Stretching zero-point energy of bromoethylene

Consider the 5 bonds of bromoethylene (SMILES C=CBr), leaving out all other motion: 1 is C–Br (1.899 Å, a = 1.63 Å⁻¹); 2 is C–C (1.330 Å, a = 1.85 Å⁻¹); 3 is C–H (1.092 Å, a = 1.93 Å⁻¹); 4 is C–H (1.093 Å, a = 1.91 Å⁻¹); 5 is C–H (1.094 Å, a = 1.92 Å⁻¹). With Δrᵢ a bond's extension and aᵢ its Morse parameter, let xᵢ = aᵢΔrᵢ ∈ ℝ, pᵢ = −i∂/∂xᵢ and yᵢ = 1 − exp(−xᵢ). Wilson's kinetic matrix and B3LYP/def2-SVP force constants, rounded and without couplings under 0.4%, give symmetric matrices g and f. In cm⁻¹, H = p·gp + y·fy, with

p·gp = 4.3p₁² + 9.62p₂² + 67.5p₃² + 66.1p₄² + 66.8p₅² − 4.7p₁p₂ − 3.4p₁p₃ − 5.6p₂p₃ − 5.3p₂p₄ − 4.9p₂p₅ − 4.8p₄p₅,
y·fy = 29300y₁² + 73500y₂² + 38200(y₃² + y₅²) + 39000y₄² + 6900y₁y₂ + 820y₁y₃ − 270y₁y₅ + 630y₂y₃ + 760y₂y₄ + 830y₂y₅.

Bound its lowest eigenvalue E. All claims are about this model, not about experiment.

Bounds, including any figure marked "at least", are rounded outwards (lower ones down, upper ones up); within lower bounds, ε and d·η/2 are rounded up, and the bonds' energies down. The percentages below come from the printed numbers.

Uncoupled, each bond would be a Morse oscillator with energy √(gᵢᵢfᵢᵢ) − gᵢᵢ/4, in all 353.876 + 838.470 + 1588.896 + 1589.059 + 1580.723 = 5951.024. Since |2gᵢⱼpᵢpⱼ| ≤ ε(gᵢᵢpᵢ² + gⱼⱼpⱼ²) for ε = |gᵢⱼ|/√(gᵢᵢgⱼⱼ), and likewise for f, paying for the cross terms leaves the shares (0.534, 0.321, 0.79, 0.857, 0.866) of the gᵢᵢ and (0.907, 0.903, 0.981, 0.992, 0.987) of the fᵢᵢ. So E ≥ 246.45 + 451.94 + 1400.28 + 1466.23 + 1462.39 = 5027.29, and with one quantum in bond 1 the next level is at least 5516.75.

Completing a square with any vector field F(x) gives p·gp ≥ div F − F·g⁻¹F. Take F = N(y − η) for a matrix N with diagonal d, so that div F = Σdᵢ(1 − yᵢ), and put η = f⁻¹d/2. What remains is a quadratic form, and

E ≥ tr N − d·η/2 whenever f − Nᵀg⁻¹N ⪰ 0.

For N = diag(213.5, 550.6, 1477.9, 1500.5, 1498) that matrix has the pivots 16700, 33800, 3070, 3000, 3.27, and E ≥ 5240.5 − 44.57. The choice N = √(gf) makes the matrix vanish. Its trace is half the sum of the harmonic frequencies 648.7, 1649.2, 3152.5, 3218.3, 3261.1, which before their rounding is at least 5964.89. It has d = (334.57, 826.22, 1604.00, 1604.06, 1596.05) and η = (0.00492, 0.00508, 0.0209, 0.0205, 0.0209), whose unrounded values give d·η/2 ≤ 52.78.

From above, take the product of exp(−bᵢ(1 − mᵢ)xᵢ + bᵢyᵢ), with b = (82.55, 87.41, 23.79, 24.29, 23.91) and means ⟨y⟩ = m = (0.00525, 0.00516, 0.0209, 0.0205, 0.0209). Its energy is 2949.19 (kinetic) + 2949.35 (variances) + 53.01 (m·fm). Ritz's method multiplies it by polynomials in y. Each distance below is to the best opposite bound, 5912.11 or 5912.23, relative to the anharmonic correction 52.78.

method | bound | distance | time
N diagonal | ≥ 5195.93 | 1360% | 30 ms
N on bonds that meet (17 entries) | ≥ 5906.6 | 11% | 40 ms
N full (25 entries) | ≥ 5912.11 | 0.23% | 10 ms
degree 0 (1 function) | ≤ 5951.6 | 75% | 40 ms
degree 2 (21 functions) | ≤ 5913.8 | 3.2% | 50 ms
degree 4 (126 functions) | ≤ 5912.29 | 0.34% | 50 ms
degree 6 (462 functions) | ≤ 5912.23 | 0.23% | 50 ms
degree 8 (1287 functions) | ≤ 5912.23 | 0.23% | 70 ms

Temple's inequality cannot start, since 5516.75 is 395 below the trial energy. So 5912.11 ≤ E ≤ 5912.23 for bromoethylene, and the uncoupled value is too high by at least 38.

Forcing some entries of N to zero, and maximizing its trace again, shows what the 5 kinds of pair with the largest |NᵢⱼNⱼᵢ| are worth; the loss is the fall in the lower bound. Couplings are relative to the geometric mean of the diagonal, and the correlation of the y's is the Ritz state's.

pairs | bonds | in g | in f | correlation | loss
(1,2) | C–Br, C–C | −0.365 | 0.074 | −0.211 | 170
(2,3) | C–C, C–H | −0.110 | 0.006 | −0.055 | 110
(2,4) | C–C, C–H | −0.105 | 0.007 | −0.054 | 98
(2,5) | C–C, C–H | −0.097 | 0.008 | −0.051 | 87
(4,5) | C–H, C–H | −0.036 | 0 | −0.018 | 58

For other masses, recalculate the full N, and the Ritz value at degree 8 with b and m adapted to the new g. A deuteron on bond 3 makes g₃₃ = 36.37 and 5488.03 ≤ E ≤ 5488.16. A deuteron on bond 4 makes g₄₄ = 35.61 and 5489.88 ≤ E ≤ 5490.00. A deuteron on bond 5 makes g₅₅ = 35.99 and 5492.53 ≤ E ≤ 5492.66. In this model deuterium therefore prefers bond 3 (C–H), by at least 1.7 cm⁻¹.

Gaps and ratios use the printed bounds unless stated. Intermediate decimals and uncertified values are each rounded from full precision. The final lower bound is that of the full N, kept to eight decimals.